Certifying the spin gap of o-xylylene in the Hubbard model

The molecule is C₈H₈, with the SMILES C=C1C=CC=CC1=C. Its eight carbons, numbered in that order, have one π orbital each, and the eight bonds are 1–2–…–8 and 2–7. The Hamiltonian is H = −t Σ hᵢⱼ + U Σ nᵢ↑nᵢ↓, where hᵢⱼ = Σσ (c†ᵢσ cⱼσ + h.c.) hops along a bond. Here t = 1 and U = 6, so energies are in units of t.

For eight π electrons in this finite lattice model, E(S) is the lowest energy with total spin S. Which spin lies lowest, and by how much?

Bounds are rounded outwards (lower ones down, upper ones up). Gaps and percentages come from the rounded numbers.

The Hückel levels are ±2.1935, ±1.2950, ±1.1935 and ±0.2950, so eight free electrons close a shell below a gap of 0.5900. Atom by atom, the frontier orbitals are (0.54, 0.16, −0.34, −0.26, 0.26, 0.34, −0.16, −0.54) at −0.2950 and (0.54, −0.16, −0.34, 0.26, 0.26, −0.34, −0.16, 0.54) at 0.2950. Atoms 1, 3, 5 and 7 form one sublattice, against four in the other, so Lieb's theorem gives S = 0, but not the size of the gap. The table has the first four of the five possible spins.

S | multiplets | free electrons | E(S) ≤ (numerical eigenvector)
0 | 1,764 | −9.95 | −3.350
1 | 2,352 | −9.36 | −3.140
2 | 720 | −6.98 | −2.478
3 | 63 | −4.39 | −1.440

The trial states suggest Δ = E(1) − E(0) ≈ 0.210, but a positive lower bound on Δ needs a lower bound on E(1) above −3.350. We minimize ⟨H⟩ over moments for which ⟨A†B⟩ is a positive semidefinite matrix, and verify the dual solution in interval arithmetic. The sector enters as ⟨A†Z⟩ = 0 for Z = Σnᵢ − 8 and the total Sᶻ − S and S⁺, which annihilate a multiplet's top state. Moments are averaged over particle–hole conjugation and the symmetry (1↔8, 2↔7, 3↔6, 4↔5). Rung 0 draws A and B from 1, cᵢσ, nᵢ, nᵢ↑nᵢ↓, cᵢ↑cᵢ↓ and the spins Sᵢ, and each later rung adds a family, all together with adjoints, spin-rotated images and i ↔ j.

rung | added | moments | seconds | E(0) ≥ | E(1) ≥ | Δ ≥ | Δ ≤
0 | – | 78 and 132 | 0.1 | −9.954 | −9.365 | −6.015 | 6.814
1 | nᵢ↓cᵢ↑ on the 8 atoms | 100 and 176 | 0.2 | −4.170 | −3.800 | −0.450 | 1.030
2 | Sᶻᵢcⱼ↑ + S⁻ᵢcⱼ↓ on the 8 bonds | 174 and 336 | 0.4 | −3.684 | −3.441 | −0.091 | 0.544
3 | Sᶻᵢcₖ↑ + S⁻ᵢcₖ↓ on the 10 pairs i, k two bonds apart | 341 and 684 | 1.3 | −3.508 | −3.338 | 0.012 | 0.368
4 | nᵢcⱼ↑ on the 8 bonds | 489 and 1009 | 3.7 | −3.501 | −3.326 | 0.024 | 0.361
5 | Sᵢ×Sⱼ on the 8 bonds | 505 and 1055 | 3.6 | −3.501 | −3.325 | 0.025 | 0.361
6 | three-site density matrices, ρ ⪰ 0 on the 10 connected triples | 610 and 1320 | 6.2 | −3.481 | −3.305 | 0.045 | 0.341
7 | c†ᵢσ cⱼσ′ and cᵢσ cⱼσ′ on the 8 bonds | 709 and 1505 | 7.3 | −3.480 | −3.293 | 0.057 | 0.340

Rung 3 is the first to prove Δ > 0, and the last bracket is 135% as wide as the expected gap. For the other spins, rung 1 without the condition on S⁺ gives E(S) ≥ −3.008 for all S ≥ 2. So the ground state is a singlet, and these bounds put every other spin at least 0.057 higher. Here the sectors are small enough for verified Cholesky factorizations of H − E. With the numerical eigenvectors they give −3.3510 ≤ E(0) ≤ −3.3509 and −3.1402 ≤ E(1) ≤ −3.1401, so 0.2107 ≤ Δ ≤ 0.2109. The differences of each rung's two lower bounds, 0.370, 0.243, 0.170, 0.175, 0.176, 0.176 and 0.187 from rung 1 on, are only estimates. At rung 7, a rotation-invariant mixture with only ⟨S²⟩ ≥ 2 has 709 moments and gives E(1) ≥ −3.428, a loss of 0.135. Keeping Sᶻ = 1 but dropping the condition on S⁺ gives −3.293, with no loss at these digits.

Some uncertified moments at rung 7, beside the symmetry-averaged trial states', are:

moment | S = 0, optimum | S = 0, trial | S = 1, optimum | S = 1, trial
⟨Sᶻ₁⟩ | 0.000 | 0.000 | 0.357 | 0.358
⟨Sᶻ₂⟩ | 0.000 | 0.000 | −0.023 | −0.034
⟨Sᶻ₃⟩ | 0.000 | 0.000 | 0.116 | 0.133
⟨Sᶻ₄⟩ | 0.000 | 0.000 | 0.050 | 0.044
⟨h₁₂⟩ | 0.866 | 0.916 | 0.651 | 0.655
⟨h₂₃⟩ | 0.704 | 0.616 | 0.802 | 0.786
⟨h₂₇⟩ | 0.603 | 0.565 | 0.690 | 0.629
⟨h₃₄⟩ | 0.920 | 0.923 | 0.782 | 0.714
⟨h₄₅⟩ | 0.739 | 0.670 | 0.854 | 0.859
electrons per orbital at −1.1935 | 1.603 | 1.565 | 1.557 | 1.523
electrons per orbital at −0.2950 | 1.275 | 1.280 | 1.073 | 1.061
electrons per orbital at 0.2950 | 0.725 | 0.720 | 0.927 | 0.939
electrons per orbital at 1.1935 | 0.397 | 0.435 | 0.443 | 0.477

For other values of U the first rungs give these lower bounds on Δ.

U | E(0) ≤ | E(1) ≤ | difference | rung 1 | rung 2 | rung 3 | rung 4 | rung 5 | rung 6 | rung 7
1 | −8.132 | −7.706 | 0.426 | 0.341 | 0.379 | 0.393 | 0.403 | 0.403 | 0.407 | 0.408
2 | −6.652 | −6.316 | 0.336 | 0.071 | 0.206 | 0.241 | 0.260 | 0.260 | 0.273 | 0.274
4 | −4.573 | −4.314 | 0.259 | −0.319 | −0.008 | 0.068 | 0.087 | 0.087 | 0.107 | 0.112
8 | −2.610 | −2.439 | 0.171 | −0.452 | −0.109 | 0.001 | 0.009 | 0.012 | 0.035 | 0.045
16 | −1.359 | −1.267 | 0.092 | −0.305 | −0.079 | 0.007 | 0.010 | 0.022 | 0.038 | 0.042